Casimir inequalities for a spin-(2, ½) Heisenberg strip with two sites, one square and four pentagons per cell

Each cell n ∈ ℤ has spins aₙ and bₙ of lengths 2 and ½ (ħ = 1), and

H = Σₙ [aₙ·aₙ₊₁ + aₙ·bₙ₊₁ + bₙ·aₙ₊₂ + bₙ·bₙ₊₂].

Bound the ground-state energy per cell, e, in exact rationals by adding angular momenta.

Bounds and percentage ranges are rounded outwards (lower ends down, upper ends up), but a fraction's decimal after ≈ is rounded to the nearest. The gap and percentages come from the printed bounds.

Averaged over n, let x = ⟨aₙ·aₙ₊₁⟩, y = ⟨aₙ·bₙ₊₁ + bₙ·aₙ₊₂⟩/2 and z = ⟨bₙ·bₙ₊₂⟩, so that e = x + 2y + z. A block here is two groups of spins, with one coupling inside each and one between them. The pairs in a group of total length A add up to [A(A + 1) − Σs(s + 1)]/2, and groups of lengths A ≥ B have a scalar product in [−B(A + 1), AB]. A block's lowest level, averaged over its images under the lattice's symmetries, is a linear inequality on the means, and a linear program combines these.

Single bonds give x ≥ −6, y ≥ −3/2 and z ≥ −3/4, so e ≥ −6 − 3 − 3/4 = −39/4 = −9.75.

Blocks of three spins:
- a₂·(a₁ + a₃) ≥ −2×(4 + 1), so x ≥ −5 (the last optimum had −6).
- b₂·(a₁ + a₄) ≥ −½×(4 + 1), so y ≥ −5/4 (was −3/2).
- b₃·(b₁ + a₂) ≥ −½×(5/2 + 1), so y + z ≥ −7/4 (was −9/4).
Then e = x + y + (y + z) ≥ −5 − 5/4 − 7/4 = −8. An optimal point is x = −5, y = −5/4, z = −1/2.

Blocks of four spins:
- a₂·(a₁ + a₃ + b₃) ≥ −2×(9/2 + 1), so 2x + y ≥ −11 (was −45/4).
- b₂·(a₁ + a₄ + b₄) ≥ −½×(9/2 + 1), so 2y + z ≥ −11/4 (was −3).
- b₃·(b₁ + a₂ + b₅) ≥ −½×(3 + 1), so y + 2z ≥ −2 (was −9/4).
Then e = (1/2)(2x + y) + (2/3)(2y + z) + (1/6)(y + 2z) ≥ −11/2 − 11/6 − 1/3 = −23/3 ≈ −7.6667. An optimal point is x = −59/12, y = −7/6, z = −5/12.

Blocks of five spins:
- a₃·(b₁ + a₂ + a₄ + b₄) ≥ −2×(5 + 1), so x + y ≥ −6 (was −73/12).
- b₃·(b₁ + a₂ + a₅ + b₅) ≥ −½×(5 + 1), so y + z ≥ −3/2 (was −19/12).
Then e = (x + y) + (y + z) ≥ −6 − 3/2 = −15/2 = −7.5. An optimal point is x = −5, y = −1, z = −1/2. Such blocks of six gain nothing in x, y and z alone.

Bring in the uncoupled p = ⟨aₙ·bₙ + bₙ·aₙ₊₁⟩/2, which must cancel in the end:
- With a₂ + a₃ + b₃ of length ½, 3/2, 5/2, 7/2 or 9/2, 3 b₁·(a₂ + a₃ + b₃) + a₂·a₃ + a₂·b₃ + a₃·b₃ is at least −33/4, −33/4, −29/4, −21/4 or −9/4, so x + 4y + 3z + 4p ≥ −33/4.
- With a₁ + a₂ of length 0, 1, 2, 3 or 4, −4 b₁·(a₁ + a₂) + a₁·a₂ is at least −6, −7, −7, −6 or −4, so x − 8p ≥ −7.
Then e = (1/2)(x + y) + (1/3)(x + 4y + 3z + 4p) + (1/6)(x − 8p) + (1/6)y ≥ −3 − 11/4 − 7/6 − 5/24 = −57/8 = −7.125. An optimal point is x = −19/4, y = −5/4, z = 1/8, p = 9/32.

Bring in the uncoupled q = ⟨aₙ·aₙ₊₂⟩, r = ⟨aₙ·aₙ₊₃⟩ and t = ⟨aₙ·bₙ₊₃ + bₙ·aₙ₊₄⟩/2, which must cancel in the end:
- With b₂ + a₃ + a₄ + b₄ of length 0, 1, 2, 3, 4 or 5, −a₁·(b₂ + a₃ + a₄ + b₄) + 2 (b₂·a₃ + b₂·a₄ + b₂·b₄ + a₃·a₄ + a₃·b₄ + a₄·b₄) is at least −27/2, −27/2, −23/2, −15/2, −3/2 or 13/2, so 2x + 3y + 2z + 4p − q − r − t ≥ −27/2.
- With a₃ + a₄ + b₄ of length ½, 3/2, 5/2, 7/2 or 9/2, −3 a₁·(a₃ + a₄ + b₄) + 4 (a₃·a₄ + a₃·b₄ + a₄·b₄) is at least −27, −27, −23, −15 or −3, so 4x + 4y + 4p − 3q − 3r − 3t ≥ −27.
- With a₁ + a₃ of length 0, 1, 2, 3 or 4, 2 a₂·(a₁ + a₃) + a₁·a₃ is at least −6, −11, −15, −16 or −16, so 4x + q ≥ −16.
- With a₁ + a₄ + b₄ of length ½, 3/2, 5/2, 7/2 or 9/2, 7 b₂·(a₁ + a₄ + b₄) + a₁·a₄ + a₁·b₄ + a₄·b₄ is at least −45/4, −53/4, −57/4, −57/4 or −53/4, so 14y + 7z + p + r + t ≥ −57/4.
- With b₁ + a₃ of length 3/2 or 5/2, −5 a₁·(b₁ + a₃) + 4 b₁·a₃ is at least −15 − 6 = −21 or −25 + 4 = −21, so 4y − 5p − 5q ≥ −21.
Then e = (752/8427)(2x + 3y + 2z + 4p − q − r − t) + (79/8427)(4x + 4y + 4p − 3q − 3r − 3t) + (157/2809)(x − 8p) + (1534/8427)(4x + q) + (989/8427)(14y + 7z + p + r + t) + (109/8427)(4y − 5p − 5q) ≥ −3384/2809 − 711/2809 − 1099/2809 − 24544/8427 − 18791/11236 − 763/2809 = −226033/33708 ≈ −6.7056.

All two-group blocks of up to six among nine consecutive spins (ordered a₁, b₁, a₂, …), with 12 unknowns, give e ≥ −6.3836 from 10 inequalities, a separate certificate that is not printed. The uncoupled p, q, r and t were picked with hindsight, by trying subsets of the means in this program's certificate.

From above, take products of blocks in which two groups at full length are coupled to their least total spin. The projection theorem gives the moments, and a bond between blocks has their product. Periods of 1, 2, 3 and 4 cells were searched.
- Single spins, repeated every four cells: point a₁, a₃, b₃, b₄ up and b₁, a₂, b₂, a₄ down. Then x = −4, y = (−4×1 + 4×1)/8 = 0 and z = −1/4, so e ≤ −17/4 = −4.25.
- Pairs, repeated every four cells: couple b₂ with b₄ to a singlet, so that ⟨b₂·b₄⟩ = −3/4; point a₁, a₃, b₃ up and b₁, a₂, a₄ down. Then x = −4, y = (4×0 − 2×1 + 2×1)/8 = 0 and z = (−2×1/4 − 3/4 + 0)/4 = −5/16, so e ≤ −69/16 = −4.3125.
- Up to four spins, repeated every four cells: couple a₃ + b₃ (spin 5/2) with b₁ + b₄ (spin 1) to total spin 3/2, pointing down, so that, for example, ⟨b₁·a₃⟩ = −7/5, ⟨b₁·b₃⟩ = −7/20, ⟨aᶻ₃⟩ = −42/25, ⟨bᶻ₃⟩ = −21/50 and ⟨bᶻ₁⟩ = 3/10; couple a₄ + a₆ (spin 4) with b₂ + a₅ (spin 5/2) to total spin 3/2, pointing up, so that, for example, ⟨b₂·a₄⟩ = −5/4, ⟨a₄·a₅⟩ = −5, ⟨aᶻ₄⟩ = 3/2, ⟨bᶻ₂⟩ = −3/10 and ⟨aᶻ₅⟩ = −6/5. Then x = (−2×5 − 2×63/25)/4 = −94/25, y = (9/25 − 63/100 − 2×7/5 + 2×9/20 − 5/4 + 63/125)/8 = −729/2000 and z = (−7/20 − 2×9/100 − 63/500)/4 = −41/250, so e ≤ −4653/1000 = −4.653.

Numerically, locally translation-invariant density matrices on 7 spins certify e ≥ −6.076 (0.4 s for the best cluster tried), and a matrix-product state of bond dimension 32 certifies e ≤ −5.757 (2 s). The gap between the rational bounds −6.3836 (from all two-group blocks) and −4653/1000 is 1.73, about 30% of |e| ≈ 5.757. By the numerical bounds, the rational lower bound's own error is 17 to 37% of that gap.

The matrix-product state has x = −3.964, y = −0.899, z = 0.004, p = 0.295, q = 1.460, r = 0.289 and t = −0.470 (uncertified). Its excess over −226033/33708, which includes its own error, is the sum of each inequality's slack times its multiplier:

inequality | slack | multiplier | product
2x + 3y + 2z + 4p − q − r − t ≥ −27/2 | 2.784 | 752/8427 | 0.248
4x + 4y + 4p − 3q − 3r − 3t ≥ −27 | 4.891 | 79/8427 | 0.046
x − 8p ≥ −7 | 0.676 | 157/2809 | 0.038
4x + q ≥ −16 | 1.604 | 1534/8427 | 0.292
14y + 7z + p + r + t ≥ −57/4 | 1.806 | 989/8427 | 0.212
4y − 5p − 5q ≥ −21 | 8.629 | 109/8427 | 0.112

These products, from the rounded means, add up to 0.948.

With coupling J on the z bonds, e = x + 2y + Jz. Leaving out the uncoupled pairs, the inequalities above give:

J | optimal x, y, z | e ≥
0 to 1 | −19/4, −5/4, −1/4 | −29/4 − (1/4)J
1 to 4 | −5, −1, −1/2 | −7 − (1/2)J